Consistent marginals for the spin-(½, 1) Ising bond-alternating chain with a field along z

Each cell n ∈ ℤ has spins aₙ and bₙ of lengths ½ and 1 (ħ = 1), and

H = Σₙ [−aˣₙbˣₙ − 0.75 bˣₙaˣₙ₊₁ − aᶻₙ − bᶻₙ].

Bound the ground-state energy per cell, e, by requiring a cluster's density matrix to look translation invariant.

Gaps and percentages come from the printed, rounded numbers, unless stated otherwise.

On the consecutive sites b₁, a₂, b₂, a₃, b₃ (written b₁…b₃), sharing each term equally among its copies gives

K = −(1/2) (aˣ₂bˣ₂ + aˣ₃bˣ₃ + aᶻ₂ + aᶻ₃) − (3/8) (bˣ₁aˣ₂ + bˣ₂aˣ₃) − (1/3) (bᶻ₁ + bᶻ₂ + bᶻ₃),

whose translates add up to H. The sectors of K begin at −1.6309 for even parity of the number of steps down from all spins up and −1.498 for odd. So e ≥ −1.6309 (bounds are verified and rounded outwards). Averaged over translations, the true state has the same reduced density matrix (marginal) on b₁a₂b₂ and b₂a₃b₃, and minimizing ⟨K⟩ under that condition raises the bound to −1.6123. To see what matters, each row below requires one more operator to have the same mean on all its copies in the cluster. Each was picked for its gain and simplicity, from up to 13 tried at that step.

operator | copies' means in the previous optimal density matrix | e ≥ | part of the full gain so far | lost if only this row is dropped (from unrounded values)
bᶻₙ | 0.96, 0.88, 0.94 | −1.6232 | 41% | 85%
bˣₙaˣₙ₊₁ | 0.169, 0.122 | −1.6194 | 62% | 34%
aˣₙbˣₙ | 0.137, 0.178 | −1.6142 | 90% | 28%
(bˣₙ)² | 0.647, 0.583, 0.628 | −1.6124 | 99.5% | 9%

The multipliers of these conditions add terms that cancel between translates. Rounded, they give the certificate

K′ = −0.71 aˣ₂bˣ₂ − 0.29 aˣ₃bˣ₃ − 0.19 bˣ₁aˣ₂ − 0.56 bˣ₂aˣ₃ − 0.5 aᶻ₂ − 0.5 aᶻ₃ − 0.925 bᶻ₂ − 0.075 bᶻ₃ + 0.025 (bˣ₁)² − 0.05 (bˣ₂)² + 0.025 (bˣ₃)².

The sectors of K′ begin at −1.613102 for even parity and −1.612 for odd. So e ≥ −1.6132. The last row's −1.6124 uses the multipliers before rounding, and the full −1.6123 uses all the conditions, in separate certificates.

Matrix-product states of bond dimension χ give e ≤ −1.6074 (χ = 2) and −1.6075 (χ = 4 to 32). The best product state found has −1.5304, so the correlation energy is about 0.0771. The table's three lower bounds impose no condition, equal means for the terms of H, and equal marginals. The gap from the third to −1.6075 is given relative to the correlation energy.

best cluster tried of each length | states | no condition | terms of H | marginals | gap | time
b₁a₂b₂ | 18 | −1.643 | −1.641 | −1.641 | 43% | 0.04 s
a₁…b₂ | 36 | −1.650 | −1.6193 | −1.619 | 15% | 0.03 s
b₁…b₃ | 108 | −1.6309 | −1.6142 | −1.6123 | 6.2% | 0.1 s
a₁…b₃ | 216 | −1.630 | −1.6106 | −1.6101 | 3.4% | 0.4 s
a₁…a₄ | 432 | −1.625 | −1.6091 | −1.6089 | 1.8% | 4 s

Hence −1.6089 ≤ e ≤ −1.6075. The lower bound comes from the marginals on a₁…a₄, by a separate certificate that is not printed. On a₁…a₄, operators outside H close 13% of the gap left at −1.6091.

uncertified mean | optimum on 5 spins | on 7 | trial state
aˣₙbˣₙ | 0.157 | 0.151 | 0.146
bˣₙaˣₙ₊₁ | 0.139 | 0.128 | 0.122
aᶻₙ | 0.429 | 0.435 | 0.438
bᶻₙ | 0.923 | 0.927 | 0.931
(bˣₙ)² | 0.590 | 0.585 | 0.582

The optimum has entropy 0.09 bits on b₁…b₃ but 0.45 on b₁a₂b₂, a drop that no translation-invariant state can have. On a₁…a₄ the drop is 0.33 bits.

With coefficient g on O = aᶻₙ + bᶻₙ, equal marginals within a₁…b₃ and freshly optimized trial states with χ ≤ 16 give:

g | e ≥ | e ≤ | product state | gap | ⟨O⟩ at the optimum | in the trial state
−0.25 | −0.919458 | −0.919452 | −0.919253 | 3.0% | 0.354 | 0.354
−0.5 | −1.0533 | −1.0518 | −1.0481 | 41% | 0.728 | 0.707
−1 | −1.6101 | −1.6075 | −1.5304 | 3.4% | 1.357 | 1.370
−1.5 | −2.31816 | −2.31784 | −2.25000 | 0.47% | 1.450 | 1.451
−2 | −3.050029 | −3.049956 | −3.000000 | 0.15% | 1.474 | 1.474